Bounds from closed walks for the Hubbard model on a chain with four-rings and four sites per cell at n = 1

Spin-½ electrons move on an infinite one-dimensional lattice with sites A, B, C and D in each cell. Each cell's bonds, with the far end's cell offset in brackets, are of two types:
  α: C–D, C–D(1), with t = 1
  β: A–C, B–D, A–C(1), B–D(1), with t = 1.5
Coordination numbers are 2 for A and B, and 4 for C and D.

  H = −Σ_bonds t T_ij + Σ_sites U d_i,

with T_ij = Σ_σ (c†_iσ c_jσ + h.c.), n_i = n_i↑ + n_i↓ and d_i = n_i↑ n_i↓. Here U = 12. There is n = 1 electron per site, and e is the ground-state energy per site. What do closed walks prove about e and ⟨d⟩?

Bounds are rounded outwards (lower ones down, upper ones up). Gaps come from the printed bounds, as does the percentage after “at least”, which is rounded down.

The Langer–Mattis bound. The lattice is bipartite, with A and D on one side and B and C on the other, so averaging over particle–hole conjugation makes every ⟨n_iσ⟩ = ½. Then b_iσ = (2n_i,−σ − 1)c_iσ has {b, b†} = 1 and ⟨{c, b†}⟩ = 0, so c and b obey Pauli's principle as two orbitals would. Since d = (c†b + b†c)/4 + n_σ/2, H is quadratic in them apart from U/4 per site, and a level ε of the hopping matrix gives the block [[ε, 1.5], [1.5, 0]] for each spin. Filling the negative levels gives
  e ≥ 3 − avg √(ε² + 9),
where avg is the mean over that matrix's spectrum. The Fermi sea in a staggered magnetic field ±Δ has ⟨d_i⟩ = ¼ − m_i², m_i being its staggered shift of ⟨n_i↑⟩. With |U|m² ≥ 2Δm − Δ²/|U|,
  e ≤ 3 + Δ²/12 − avg √(ε² + Δ²).

At wave number k the levels solve ε⁴ − (11 + 11 cos k)ε² + 30.375 + 40.5 cos k + 10.125 cos 2k = 0. Let w count the walks of j steps to each site, weighted by the product of their t. Then Σw², averaged over the start, is M_2j = avg ε^2j.
  From A (and likewise B), by j:
    1: 1.5 on C, C(1). Σw² = 4.5.
    2: 4.5 on A; 3 on D(1); 2.25 on A(−1), A(1); 1.5 on D, D(2). Σw² = 43.875.
    3: 14.625 on C, C(1); 6.75 on B, B(1); 4.875 on C(−1), C(2); 2.25 on B(−1), B(2). Σw² = 576.5625.
    4: 49.5 on D(1); 43.875 on A; 33 on D, D(2); 29.25 on A(−1), A(1); 8.25 on D(−1), D(3); 7.3125 on A(−2), A(2). Σw² ≈ 8507.5.
  From C (and likewise D), by j:
    1: 1.5 on A(−1), A; 1 on D, D(1). Σw² = 6.5.
    2: 6.5 on C; 3.25 on C(−1), C(1); 3 on B; 1.5 on B(−1), B(1). Σw² = 76.875.
    3: 16.5 on D, D(1); 14.625 on A(−1), A; 5.5 on D(−1), D(2); 4.875 on A(−2), A(1). Σw² = 1080.3125.
    4: 76.875 on C; 51.25 on C(−1), C(1); 49.5 on B; 33 on B(−1), B(1); 12.8125 on C(−2), C(2); 8.25 on B(−2), B(2). Σw² ≈ 16256.
Carried on to j = 6, this gives M_2 = (2 × 4.5 + 2 × 6.5)/4 = 5.5, M_4 = (2 × 43.875 + 2 × 76.875)/4 = 60.375, M_6 = 828.4375, M_8 ≈ 12382, M_10 ≈ 192310 and M_12 ≈ 3050900. Numbers marked ≈ are rounded from exact fractions, which the later steps use.

In x = ε², the square root has negative even derivatives and positive odd ones. So Gauss's quadrature overestimates its mean, and Radau's, with an extra node at x = 0, underestimates it.
  One Gauss node, at M_2: e ≥ 3 − √(5.5 + 9) ≥ −0.8079.
  One Radau node, at M_4/M_2 = 483/44 with weight M_2²/M_4 = 242/483, and Δ = 5.6: 3 + 196/75 − (241/483) × 5.6 − (242/483)√(483/44 + 31.36) gives e ≤ −0.4409.
More nodes are zeros of the orthogonal polynomials P_(j+1) = εP_j − a_j P_(j−1), with a_j = 5.5, 241/44, 58321/10604, ≈3.3650, ≈4.1164, ≈5.1915. An equation with ≈ has rounded coefficients, and the nodes solve the exact one. Each sum is of weight × square root, and its bound is certified from unrounded values.
  Gauss, to M_6: 1928x² − 31768x + 58321 = 0 at 2.10468 and 14.37250; 0.72323 × 3.33237 + 0.27677 × 4.83451 ≈ 3.74812, so e ≥ −0.7482.
  Radau, to M_8, Δ = 5.6: x² − 19.842x + 67.188 ≈ 0 at 4.33179 and 15.51035; 0.27432 × 5.60000 + 0.51488 × 5.97426 + 0.21080 × 6.84619 ≈ 6.05540, so e ≤ −0.4420.
  Gauss, to M_10: x³ − 23.959x² + 135.01x − 124.52 ≈ 0 at 1.14306, 6.80320 and 16.01228; 0.52072 × 3.18482 + 0.30075 × 3.97532 + 0.17853 × 5.00123 ≈ 3.74685, so e ≥ −0.7469.
  Radau, to M_12, Δ = 5.6: x³ − 29.15x² + 238.02x − 473.32 ≈ 0 at 2.94087, 9.82083 and 16.38836; 0.20215 × 5.60000 + 0.48245 × 5.85669 + 0.16561 × 6.41723 + 0.14979 × 6.91002 ≈ 6.05541, so e ≤ −0.4420.
Walks of 16, 24 or 32 steps give −0.7468 ≤ e ≤ −0.4420, in <0.1 s. By Radau's rule the lower formula is at most −0.7467.

Anderson's bound instead spreads one cell of H − μN over equivalent terms of an operator h on the sites A0 B0 C0 B1 C1 D1, numbered from 1, and takes its lowest level over all particle numbers. Sites are named by position, so B1 is site B of cell 1. The best weights, at μ = 6.89, round to
  h = −2(T_36 + T_56)/2 − 3.17(T_13 + T_15)/2 − 2.83(T_26 + T_46)/2 + 20.36 d_1 + 3.64(d_2 + d_4)/2 + 3.97(d_3 + d_5)/2 + 20.03 d_6 − 10.77 n_1 − 3.01(n_2 + n_4)/2 − 3.17(n_3 + n_5)/2 − 10.61 n_6.
With 0, 1, 2, … electrons the lowest levels are about 0.00, −11.56, −22.56, −25.57, −27.78, −29.07, −30.337, −30.26, −30.15, −29.14, −27.31, −17.50, −7.12. The proved minimum gives e ≥ [−30.3372 + 6.89 × 4]/4 = −0.6943.
Below, U varies, and the best bounds' gap is relative to |upper bound|.
U | Langer–Mattis | cluster | upper bound | gap
3 | −1.4614 | −1.6117 | −1.2794 | 14%
6 | −1.1252 | −1.1820 | −0.8086 | 39%
12 | −0.7468 | −0.6943 | −0.4420 | 57%
24 | −0.4288 | −0.3468 | −0.2270 | 53%
48 | −0.2250 | −0.1668 | −0.1143 | 46%
The cluster is better at U = 12, 24 and 48. At large U the two formulas tend to −11/|U| and −5.5/|U|.

At U = 12, a matrix-product state of bond dimension 100 improves the upper bound to −0.5443, so at least 33% of the gap between the two 32-step bounds lies on the upper side. Thus −0.6943 ≤ e ≤ −0.5443. The lower bound comes from the cluster, as worked above. Since e is concave in U with slope ⟨d⟩, the chord to U = 24 gives ⟨d⟩ ≥ (−0.3468 + 0.5443)/12 ≥ 0.016, and that to U = 6 gives ⟨d⟩ ≤ (−0.5443 + 1.1252)/6 ≤ 0.097. Uncertified, the lower formula's slope is 0.044, and the best trial state has 0.040.